The transverse-field Ising model on a centred octahedron, at Γ = 1

With Pauli matrices on 7 sites, H = C − Γ Σ Xᵢ and C = Σ J ZᵢZⱼ over 18 bonds:
J = 2 on 1–2, 1–4, 1–7, 2–3, 2–5, 2–6, 3–4, 3–7, 4–5, 4–6, 5–7, 6–7
J = 1 on 1–3, 1–5, 2–7, 3–6, 5–6
J = −1 on 4–7
Bound the lowest energy E₀.

Bounds are rounded outwards (lower ones down, upper ones up), and the values g(b) are rounded down before they are summed. Errors come from the printed bounds.

C is least, −20, in 2 configurations, such as {1,3,5,6} down, which frustrates 1–3, 1–5, 2–7, 3–6, 5–6. So −20 − 7×1 = −27 ≤ E₀ ≤ −20. Give each site half of its bonds' energy, of size at most ½Σ|J|. Xᵢ anticommutes with that, so E₀ ≥ −4×√(1² + 4²) − 2×√(1² + 4.5²) − √(1² + 5²) ≥ −30.811. That ignores frustration. Sharing out only 0.2C, and bounding the rest by C's minimum, E₀ ≥ −0.8×20 − 4×√(1² + 0.8²) − 2×√(1² + 0.9²) − √(1² + 1²) ≥ −25.228.

No off-diagonal element is positive, so E₀ ≥ min Hψ/ψ over configurations, for any ψ > 0 (Barta). Take ψ = r^(C/2) with r = 0.784. If flipping site i raises C by 2bᵢ, then Hψ/ψ = Σ g(bᵢ) with g(b) = −b/2 − 0.784ᵇ, which is at least −5.088 at b = 10, −4.612 at 9, −4.143 at 8, −3.683 at 7, −3.233 at 6, −2.797 at 5, −2.378 at 4, −1.982 at 3, −1.615 at 2, −1.284 at 1, −1 at 0, −0.776 at −1, −0.627 at −2, −0.576 at −3, −0.647 at −4, −0.877 at −5, −1.307 at −6, −1.993 at −7, −3.007 at −8, −4.437 at −9, −6.399 at −10. The worst configuration at each value of C:
C | configurations | down spins of the worst | Hψ/ψ
−20 | 2 | {1,3,5,6} | g(9) + g(8) + g(7) + 4g(4) ≥ −21.95
−12 | 8 | {1,3,5} | 2g(6) + g(5) + 2g(4) + g(3) + g(−4) ≥ −16.648
−6 | 14 | {1,2,3,5,6} | g(10) + g(9) + 4g(0) + g(−7) ≥ −15.693
−4 | 18 | {2,4} | g(9) + g(7) + 4g(0) + g(−8) ≥ −15.302
−2 | 22 | {1,3,4,5,6} | g(7) + g(6) + 4g(0) + g(−9) ≥ −15.353
0 | 16 | {1,3} | 2g(6) + g(1) + g(0) + g(−1) + 2g(−6) ≥ −12.14
2 | 16 | {1,2} | g(5) + g(4) + 3g(−2) + g(−3) + g(−4) ≥ −8.279
4 | 8 | {1…5} | 2g(4) + 2g(−2) + g(−3) + g(−4) + g(−5) ≥ −8.11
6 | 8 | {1,4} | g(4) + g(3) + 2g(−2) + g(−4) + g(−5) + g(−6) ≥ −8.445
10 | 2 | {2} | g(9) + 4g(−4) + g(−6) + g(−7) ≥ −10.5
12 | 10 | {1…6} | g(8) + 4g(−4) + g(−7) + g(−9) ≥ −13.161
14 | 2 | {4} | g(7) + 4g(−4) + g(−9) + g(−10) ≥ −17.107
28 | 2 | {} | g(−7) + 5g(−8) + g(−9) ≥ −21.465
So Barta's bound is E₀ ≥ −21.95.

The eigenvector certifies −20.68752 ≤ E₀ ≤ −20.68751. It has mean X ≈ 0.20, and weight ≈ 0.93 on the 2 minima of C. Optimized Barta and Rayleigh bounds, with sizes counted after symmetry, and errors from that upper end relative to the 0.68751 that it gains below −20:
  log ψ ∝ C (1 parameter): −21.937 (182%) and −20.547 (20%)
  a weight per bond (6 parameters): −20.764 (11%) and −20.642 (6.6%)
  + ZᵢZⱼ at distance 2 (8 parameters): −20.727 (5.7%) and −20.655 (4.7%)
  + any function of each bᵢ (21 parameters, 0.2 s): −20.68753 (<0.01%) and −20.68751 (<0.01%)
Minimizing ⟨H⟩ subject only to ⟨O†O⟩ ≥ 0 needs no enumeration. It gives −20.829 (21%; 28 moments) with O spanned by 1 and single Paulis, −20.829 (21%; 59 moments) with bond ZZ too and −20.68828 (0.11%; 256 moments, 0.6 s) with all bond strings.

The two simple lower bounds at other fields, each retuned, with wC shared out among the sites and the rest bounded by C's minimum:
Γ | w | anticommutation ≥ | r | Barta ≥ | E₀ ≤
0.25 | 0.05 | −21.31 | 0.663 | −20.23 | −20.04
3 | 0.6 | −35.69 | 0.8802 | −30.47 | −26.40
10 | 1 | −76.20 | 0.9543 | −73.83 | −71.26